⁵⁸Ni in the f7/2–p3/2 shell model with pairing and quadrupole forces

⁵⁸Ni is modelled as eight protons and ten neutrons outside an inert ⁴⁰Ca core, in the finite basis of the orbits 0f7/2 and 1p3/2 at ε = 0 and 2.1 MeV. They interact only through isovector pairing of time-reversed states, with G = 0.4 MeV (so that a J = 0 pair in one orbit gains (j + ½)G), and the force −0.06 MeV·(r₁r₂/b²)² P₂(cos θ₁₂) between distinct nucleons, for oscillator orbitals of length b. Bound the ground-state energy E, the lowest of 2,944 levels.

After allowing for any numerical error, bounds are rounded outwards (lower ones down, upper ones up). Gaps come from the printed numbers, and each set of other percentages is rounded to sum to 100%, counting any unlisted rest.

Diagonal elements of the interaction V, in MeV:
f7/2–f7/2, J = 0…7: −1.89, −0.23, −0.14, −0.01, 0.10, 0.15, 0.10, −0.14
f7/2–p3/2, J = 2…5: −0.17, 0.03, 0.24, −0.30 (T = 0) and −0.18, 0.09, 0.06, 0.14 (T = 1)
p3/2–p3/2, J = 0…3: −1.04, −0.05, 0.15, −0.05
Between J = 0 pairs in f7/2, p3/2, V ≈ [−1.89, −1.44; −1.44, −1.04].

Average over all determinants of protons (f7/2)⁸, neutrons (f7/2)⁸ (p3/2)². Pair counts times means of the unrounded V, isospin 0 then 1, are 36·(−0.0321) + 84·(−0.0158) for f7/2–f7/2, 8·(−0.0540) + 24·0.0540 for f7/2–p3/2 and 1·(−0.0523) for p3/2–p3/2. With Σε = 4.2, this centroid gives E ≤ 2.53.

H is the sum over 153 pairs of V + (ε₁ + ε₂)/17, whose lowest eigenvalues, with their (J, T), are at least −2.880 (0, 1), −0.363 (1, 0), −0.309 (5, 0), −0.308 (2, 1), −0.278 (3, 0) and −0.136 (7, 0). So E ≥ 153·(−2.880) ≥ −440.64. By Yang's bound one pair state holds at most 18·8/(2·24) = 3 pairs, so filling the multiplets gives E ≥ 9·(−2.880) + 9·(−0.363) + 33·(−0.309) + 45·(−0.308) + 21·(−0.278) + 36·(−0.136) ≥ −63.98.

Minimizing ⟨H⟩ over two-body density matrices that obey necessary conditions gives a lower bound. Coupled to good angular momentum, the matrix has 30 entries, with ⟨T²⟩ ≥ 2. D, Q and G require ⟨O†O⟩ ≥ 0 for O = aa, a†a† and a†a, and T1 and T2 require ⟨O†O + OO†⟩ ≥ 0 for a†a†a† and a†a†a, in blocks labelled by the rank and isospin of O. Where a row's optimum clearly violates a block not yet imposed, one is named. The last row gives up isospin averaging, to fix exactly Z = 8 valence protons.
conditions | blocks, largest size | E ≥ | gap | violated eigenvalue | time
D | 12, 3 | −440.631 | 16424% | G(1, 0): −12 | 20 ms
DQ | 24, 3 | −33.449 | 1241% | G(1, 0): −1.5 | 40 ms
DG | 28, 4 | −2.725 | 96% | Q(3, 0): −0.13 | 50 ms
DQG | 40, 4 | −1.465 | 49% | T2(5/2, 1/2): −0.087 | 60 ms
+T1 | 58, 12 | −1.465 | 49% | T2(5/2, 1/2): −0.087 | 0.1 s
+T2 | 79, 34 | −0.479 | 12% | – | 0.4 s
+sharp Z | 86, 68 | −0.249 | 3.6% | – | 2 s
From above, Hartree–Fock (0.1 s) gives 2.069 and diagonalization (2,944 states, 0.5 s) gives −0.152. So −0.249 ≤ E ≤ −0.152 MeV, with the lower bound from the +sharp Z row, whose own certificate isn't printed. Gaps to that upper bound are shares of 2.682 MeV, the trial state's gain below the centroid.

In the trial state, the DQG certificate's squares make up its gap of 1.313 MeV (Q 65%, G 35%). Of its 16 G blocks, these matter most. Listed, from unrounded values, are the lowest eigenvalue at the DQ optimum, the MeV lost if the block is dropped, its squares' value in the trial state, and the main transitions in its leading square.
block | eigenvalue | loss | value | transitions
(3, 0) | −1.53 | 1.3 | 0.09 | 70% p3/2→f7/2, 14% p3/2→p3/2, 10% f7/2→f7/2
(1, 0) | −1.53 | 0.89 | 0.03 | 100% f7/2→f7/2
(5, 0) | −1.05 | 0.50 | 0.11 | 81% p3/2→f7/2, 11% f7/2→p3/2, 8% f7/2→f7/2
(2, 0) | −1.05 | 0.15 | 0.08 | 78% p3/2→f7/2, 16% f7/2→p3/2, 4% f7/2→f7/2
(4, 0) | −1.05 | 0.077 | 0.03 | 91% p3/2→f7/2, 9% f7/2→p3/2
(7, 0) | −0.73 | 0.026 | 0.02 | 100% f7/2→f7/2

The orbits' occupations (uncertified), and the number of pairs in the fullest J = 0 isotriplet, with I the total spin:
optimum | f7/2 | p3/2 | pairs | ⟨I²⟩
DQ | 13.06 | 4.94 | 16.31 | −230.9
DQG | 14.58 | 3.42 | 3.77 | 0.0
+T1 | 14.58 | 3.42 | 3.77 | 0.0
+T2 | 14.94 | 3.06 | 3.49 | 0.8
Hartree–Fock | 15.95 | 2.05 | 2.98 | 3.3
diagonalization | 15.15 | 2.85 | 3.43 | 0

With ⟨H⟩ ≤ −0.15 added, the last rung proves that the lowest state has, on average, 14.61 to 15.43 nucleons in f7/2 and 2.57 to 3.39 in p3/2. So f7/2 holds at least 0.57 fewer than the 16 of simple filling.